Seven quantum particles joined as a network of 8 bonds: bounds from springs

Seven distinguishable particles of mass 1 move in the three-dimensional continuum at zero total momentum. They are bonded along 12, 13, 23, 25, 27, 34, 46, 56, and H = Σpᵢ²/2mᵢ + Σ_bonds v(r), with ħ = 1. Bound the ground-state energy E for v = ln r and v = r.

Bounds are rounded outwards (lower ones down, upper ones up), and the constants in their formulas in the safe direction. Percentages come from the printed numbers.

If the kinetic energy is at least Σap², with each p conjugate to its bond, then E is at least the sum of the lowest levels e(a) of ap² + v. The naive split divides each particle's 1/2m equally among its bonds. Any springs kr²/2 on the bonds give a split that wastes nothing: if their ground state has ⟨r²⟩ = (3/2)D on a bond, then a = kD²/2 and p = Σₗ⟨rₗ·r⟩pₗ/⟨r²⟩ (optimized Hall–Post). In the tables D, a and e are rounded down in turn, and sums count each bond of a row. For k = 1 the normal modes' z = ω² solve z⁶ − 16z⁵ + 99z⁴ − 300z³ + 465z² − 348z + 98 = 0, and are 0.730, 1.19, 1.73, 3.08, 4.09, 5.18, so Σω = ΣD ≈ 9.314.
bonds | naive a | D | a
12 | 1/4 + 1/8 = 3/8 | 1.087219 | 0.591022
13 | 1/4 + 1/6 = 5/12 | 1.110791 | 0.616928
23 | 1/8 + 1/6 = 7/24 | 1.018413 | 0.518582
25 | 1/8 + 1/4 = 3/8 | 1.161293 | 0.674300
27 | 1/8 + 1/2 = 5/8 | 1.304173 | 0.850433
34 | 1/6 + 1/4 = 5/12 | 1.186864 | 0.704323
46 | 1/4 + 1/4 = 1/2 | 1.223433 | 0.748394
56 | 1/4 + 1/4 = 1/2 | 1.221434 | 0.745950

For v = ln r, scaling gives e(a) ≥ 1.04433 + (ln a)/2. The best springs obey k ∝ 1/D, solved by iteration (0.06 s) and rounded.
bond | naive e | e at k = 1 | tuned k | D | a | e
12 | 0.5539 | 0.78137 | 0.93 | 1.13299 | 0.59690 | 0.78632
13 | 0.6065 | 0.80282 | 0.91 | 1.15888 | 0.61106 | 0.79804
23 | 0.4282 | 0.71600 | 1 | 1.05344 | 0.55486 | 0.74981
25 | 0.5539 | 0.84728 | 0.82 | 1.28424 | 0.67620 | 0.84869
27 | 0.8093 | 0.96332 | 0.67 | 1.57504 | 0.83105 | 0.95179
34 | 0.6065 | 0.86907 | 0.8 | 1.31944 | 0.69636 | 0.86338
46 | 0.6977 | 0.89941 | 0.75 | 1.40108 | 0.73613 | 0.89115
56 | 0.6977 | 0.89778 | 0.76 | 1.39188 | 0.73618 | 0.89118
Summing over bonds gives E ≥ 4.9537 (naive), 6.77705 (k = 1) and 6.78036 (tuned k). Parabolas α + 0.4 kr²/2 that touch v lie above it, so envelope theory gives Σα + (3/2)Σω ≤ 0.4407 + 12.6515 × √0.4, and E ≤ 8.4423. A Gaussian with variances sD has ⟨H⟩ ≤ 3.1629/s + 4 ln s + 3.9056, so E ≤ 6.9664 at s = 0.791. Write it as exp(−ρ²/4s). Any function of this hyperradius ρ sees at most −0.70287∇² + 8 ln ρ − 7.4295 in 18 dimensions, the operator that reproduces those terms, so E ≤ 6.9296.
Thus 6.78036 ≤ E ≤ 6.9296. Relative to ⟨T⟩ = 4, the three splits fall short by 49%, 3.8% and 3.7%, and the envelope misses by 38%. Tuning the springs closes 2% of the gap left at k = 1.

For v = r, scaling gives e(a) ≥ 2.3381 a^(1/3). The best springs obey k ∝ 1/√D, solved by iteration (0.06 s) and rounded.
bond | naive e | e at k = 1 | tuned k | D | a | e
12 | 1.686 | 1.96214 | 0.97 | 1.107308 | 0.594673 | 1.96617
13 | 1.746 | 1.99040 | 0.95 | 1.134941 | 0.611843 | 1.98492
23 | 1.550 | 1.87846 | 1 | 1.033841 | 0.534413 | 1.89738
25 | 1.686 | 2.05028 | 0.92 | 1.210322 | 0.673844 | 2.04982
27 | 1.999 | 2.21518 | 0.86 | 1.400546 | 0.843457 | 2.20911
34 | 1.746 | 2.08027 | 0.91 | 1.240225 | 0.699861 | 2.07587
46 | 1.855 | 2.12278 | 0.9 | 1.287070 | 0.745447 | 2.11999
56 | 1.855 | 2.12047 | 0.9 | 1.284632 | 0.742625 | 2.11731
Summing over bonds gives E ≥ 14.123 (naive), 16.41998 (k = 1) and 16.42057 (tuned k). Parabolas α + 0.746 kr²/2 that touch v lie above it, so envelope theory gives Σα + (3/2)Σω ≤ 5.801 + 13.421 × √0.746, and E ≤ 17.393. A Gaussian with variances sD has ⟨H⟩ ≤ 3.35522/s + 14.0421 √s, so E ≤ 16.468 at s = 0.611. Functions of its hyperradius see at most −0.745605∇² + 3.35603 ρ in 18 dimensions, so E ≤ 16.458.
Thus 16.42057 ≤ E ≤ 16.458. Relative to the best upper bound, the three splits fall short by 14%, 0.23% and 0.23%, and the envelope misses by 5.7%. Tuning the springs closes 2% of the gap left at k = 1.